A particle on a graph of seven sites and nine bonds with one lead

A particle hops with amplitude −1 along the bonds 1–2, 1–3, 2–3, 3–4, 4–5, 4–6, 5–6, 5–7, 6–7, and along semi-infinite chains: one at site 3. The graph's sites have energies ε, and the chains' sites 0. Is the bottom of the spectrum, E₀, a bound state below the band edge −2?
  (a) ε = (1, 0, 1, −1, −1, −1, 0)
  (b) ε = (0, 0, 0, 0, 0, 0, 1)
  (c) ε = (0, 1, 0, 0, 0, 0, 0)
  (d) ε = (2, 2, 0, 1, 0, 0, 2)

Bounds are rounded outwards (lower ones down, upper ones up). Percentages come from the rounded numbers as printed.

(a) No hopping is positive, so for any positive ψ, H minus the ratios Hψ/ψ is a sum of squares. The least ratio is therefore a lower bound, even if ψ is not normalizable. Let ψ change by a factor x with each step out along a chain, where the ratio is then −x − 1/x. With x = 1/3 and ψ = (2, 3, 6, 20, 22, 22, 13), Hψ on the graph is
  2 − 3 − 6 = −7, −2 − 6 = −8, 6 − 2 − 3 − 20 − 2 = −21, −20 − 6 − 22 − 22 = −70, −22 − 20 − 22 − 13 = −77, −22 − 20 − 22 − 13 = −77, −22 − 22 = −44
The least ratio is −7/2 there and −10/3 outside, so E₀ ≥ −7/2 = −3.5.

For an upper bound, take x = 1/3 and ψ = (1, 1, 2, 8, 9, 9, 5). A chain at site i has the amplitudes ψᵢx, ψᵢx², …, which add ψᵢ²x²/(1 − x²) to the squared norm and −2ψᵢ²x/(1 − x²) to the energy. Over the chains Σψᵢ² = 4, so ⟨H⟩ = [−2(1 + 2 + 2 + 16 + 72 + 72 + 81 + 45 + 45) + 1 + 4 − 64 − 81 − 81 − 4·(3/4)]/[257 + 4·(1/8)] = −1792/515 ≤ −3.4796. As that is below −2, the particle binds.

Hence −3.5 ≤ E₀ ≤ −3.4796, a gap of 1.4% of the trial state's binding energy (3.4796 − 2 = 1.4796). Numerically (uncertified) E₀ ≈ −3.4842, so the lower bound has 77% of the slack.

(b) With x = 4/9 and ψ = (13, 13, 22, 23, 20, 20, 11), Hψ is
  −13 − 22 = −35, −13 − 22 = −35, −13 − 13 − 23 − 88/9 = −529/9, −22 − 20 − 20 = −62, −23 − 20 − 11 = −54, −23 − 20 − 11 = −54, 11 − 20 − 20 = −29
The least ratio is −27/10 there and −97/36 outside, so E₀ ≥ −27/10 = −2.7.

For an upper bound, take x = 4/9 and ψ = (4, 4, 7, 7, 6, 6, 3). Over the chains Σψᵢ² = 49, so ⟨H⟩ = [−2(16 + 28 + 28 + 49 + 42 + 42 + 36 + 18 + 18) + 9 − 49·(72/65)]/[211 + 49·(16/65)] ≤ −2.6865. As that is below −2, the particle binds.

Hence −2.7 ≤ E₀ ≤ −2.6865, a gap of 2.0% of the trial state's binding energy (2.6865 − 2 = 0.6865). Numerically E₀ ≈ −2.6888, so the lower bound has 83% of the slack.

(c) With x = 4/9 and ψ = (9, 7, 17, 23, 23, 23, 17), Hψ is
  −7 − 17 = −24, 7 − 9 − 17 = −19, −9 − 7 − 23 − 68/9 = −419/9, −17 − 23 − 23 = −63, −23 − 23 − 17 = −63, −23 − 23 − 17 = −63, −23 − 23 = −46
The least ratio is −63/23 there and −97/36 outside, so E₀ ≥ −63/23 ≥ −2.7392.

For an upper bound, take x = 3/7 and ψ = (3, 2, 5, 7, 7, 7, 5). Over the chains Σψᵢ² = 25, so ⟨H⟩ = [−2(6 + 15 + 10 + 35 + 49 + 49 + 49 + 35 + 35) + 4 − 25·(21/20)]/[210 + 25·(9/40)] = −4706/1725 ≤ −2.7281. As that is below −2, the particle binds.

Hence −2.7392 ≤ E₀ ≤ −2.7281, a gap of 1.5% of the trial state's binding energy (2.7281 − 2 = 0.7281). Numerically E₀ ≈ −2.7308, so the lower bound has 76% of the slack.

(d) With x = 3/5 and ψ = (7, 7, 23, 25, 30, 30, 14), Hψ is
  14 − 7 − 23 = −16, 14 − 7 − 23 = −16, −7 − 7 − 25 − 69/5 = −264/5, 25 − 23 − 30 − 30 = −58, −25 − 30 − 14 = −69, −25 − 30 − 14 = −69, 28 − 30 − 30 = −32
The least ratio is −58/25 there and −34/15 outside, so E₀ ≥ −2.32.

For an upper bound, take x = 3/5 and ψ = (2, 2, 6, 7, 8, 8, 4). Over the chains Σψᵢ² = 36, so ⟨H⟩ = [−2(4 + 12 + 12 + 42 + 56 + 56 + 64 + 32 + 32) + 8 + 8 + 49 + 32 − 36·(15/8)]/[237 + 36·(9/16)] = −2362/1029 ≤ −2.2954. As that is below −2, the particle binds.

Hence −2.32 ≤ E₀ ≤ −2.2954, a gap of 8.3% of the trial state's binding energy (2.2954 − 2 = 0.2954). Numerically E₀ ≈ −2.2991, so the lower bound has 85% of the slack.